Free energy of the ternary alloy on the king's-move lattice

The infinite king's-move lattice has a site at each integer (x,y). Bonds join sites that differ by (1,0), (0,1), (1,−1) or (1,1). Each site holds an atom a, b or c, at equal chemical potentials. aᵢ is 1 if site i holds a, [ab]ᵢⱼ is 1 if the two sites hold one a and one b, both are otherwise 0, and so on. The Boltzmann weight has a factor (1/4)^([ab]ᵢⱼ) · (3/4)^([ac]ᵢⱼ − [bc]ᵢⱼ) for each bond. Z sums these weights on a box of N sites with free boundaries. Bound p = lim (ln Z)/N, which is −βf per site.

Bounds are rounded outwards (lower ones down, upper ones up). Gaps and percentages come from the printed numbers.

Give the states a, b, c independent probabilities (0, 1/2, 1/2) on every site. By Gibbs–Bogoliubov, p is at least any state's entropy plus its mean log weight, here 0.69315 + 2 ln(4/3), so p ≥ 1.2685.

Order the sites by y, then x, and write the weight as a product of one factor W per site, which depends on that site and on a few earlier ones, its shield. Summing over the last site turns its W into a number R(shield), and so on backwards, so each site multiplies Z by between min R and max R. Moving a positive factor from some sites in one W to their translates in another leaves p unchanged, and can make R more even. Site 0 is the origin, and its shield is the first k of 1, 2, … = (−1,0), (1,−1), (0,−1), (−1,−1), (2,−1), (−2,0), (3,−1), (−3,0).

With nothing moved, only the sites that interact with site 0 matter.
W = (1/4)^([ab]₀₁ + [ab]₀₂ + [ab]₀₃ + [ab]₀₄) · (3/4)^([ac]₀₁ + [ac]₀₂ + [ac]₀₃ + [ac]₀₄ − [bc]₀₁ − [bc]₀₂ − [bc]₀₃ − [bc]₀₄). The 81 sums run from R(aaab) = 0.2500 + 0.0156 + 0.5625 = 0.8281 to R(cccc) = 0.3164 + 3.1605 + 1 ≈ 4.477.
Hence, rounding outwards, 0.8281 ≤ e^p ≤ 4.477, and −0.189 ≤ p ≤ 1.499.

At k = 4, move factors from 1 to 0; 2 to 0; 3 to 0 and 4 to 0.
W = (1/4)^([ab]₀₁ + [ab]₀₂ + [ab]₀₃ + [ab]₀₄) · (3/4)^([ac]₀₁ + [ac]₀₂ + [ac]₀₃ + [ac]₀₄ − [bc]₀₁ − [bc]₀₂ − [bc]₀₃ − [bc]₀₄) · (4/7)^(4a₀ − a₁ − a₂ − a₃ − a₄). The 81 sums run from R(aacc) = 0.184 + 0.340 + 1.723 = 2.247 to R(cccc) = 0.034 + 3.160 + 1 = 4.194.
Hence, rounding outwards, 2.246 ≤ e^p ≤ 4.195, and 0.809 ≤ p ≤ 1.434.

Next, arbitrary moved factors are optimized for each side separately, the lower one by a local search. The upper bound is then the Markov entropy decomposition, which replaces the entropy per site by that of a site given its shield. Gaps are relative to Δ = p + 0.1336, the gain over uniformly random states, which is 1.44 at the midpoint of the best bounds.
k | shield states | p ≥ | p ≤ | gap/Δ | time
4 | 81 | 1.285 | 1.319 | 2.4% | 0.5 s
5 | 243 | 1.287 | 1.319 | 2.2% | 0.6 s
6 | 729 | 1.2981 | 1.3054 | 0.51% | 1 s
7 | 2,187 | 1.3000 | 1.3035 | 0.24% | 4 s
8 | 6,561 | 1.3000 | 1.3028 | 0.19% | 52 s

Adding (−2,0) at k = 6 divides the gap by 4.4, while adding (2,−1) at k = 5 removes 5.9% of it. The Bethe approximation, 1.3103, lies 0.52% of Δ above the best upper bound. At k = 5, the upper bound is 1.499 with nothing moved, 1.430 with one-site factors and 1.319 with pairs, as with all factors.

The local distribution that attains the k = 8 upper bound has, uncertified, ⟨[ab]ᵢⱼ⟩ = 0.0003, ⟨[ac]ᵢⱼ⟩ = 0.001 and ⟨[bc]ᵢⱼ⟩ = 0.554, against 0, 0 and 0.500 in the product state. With the weight (4/3)^([bc]ᵢⱼ) changed to w^([bc]ᵢⱼ), w = 40/33 gives p ≤ 1.0946 and w = 22/15 gives p ≤ 1.5169. As p is convex in ln w, with slope 4⟨[bc]ᵢⱼ⟩, chords to p ≥ 1.3000 prove 0.538 ≤ ⟨[bc]ᵢⱼ⟩ ≤ 0.569, averaged over bonds.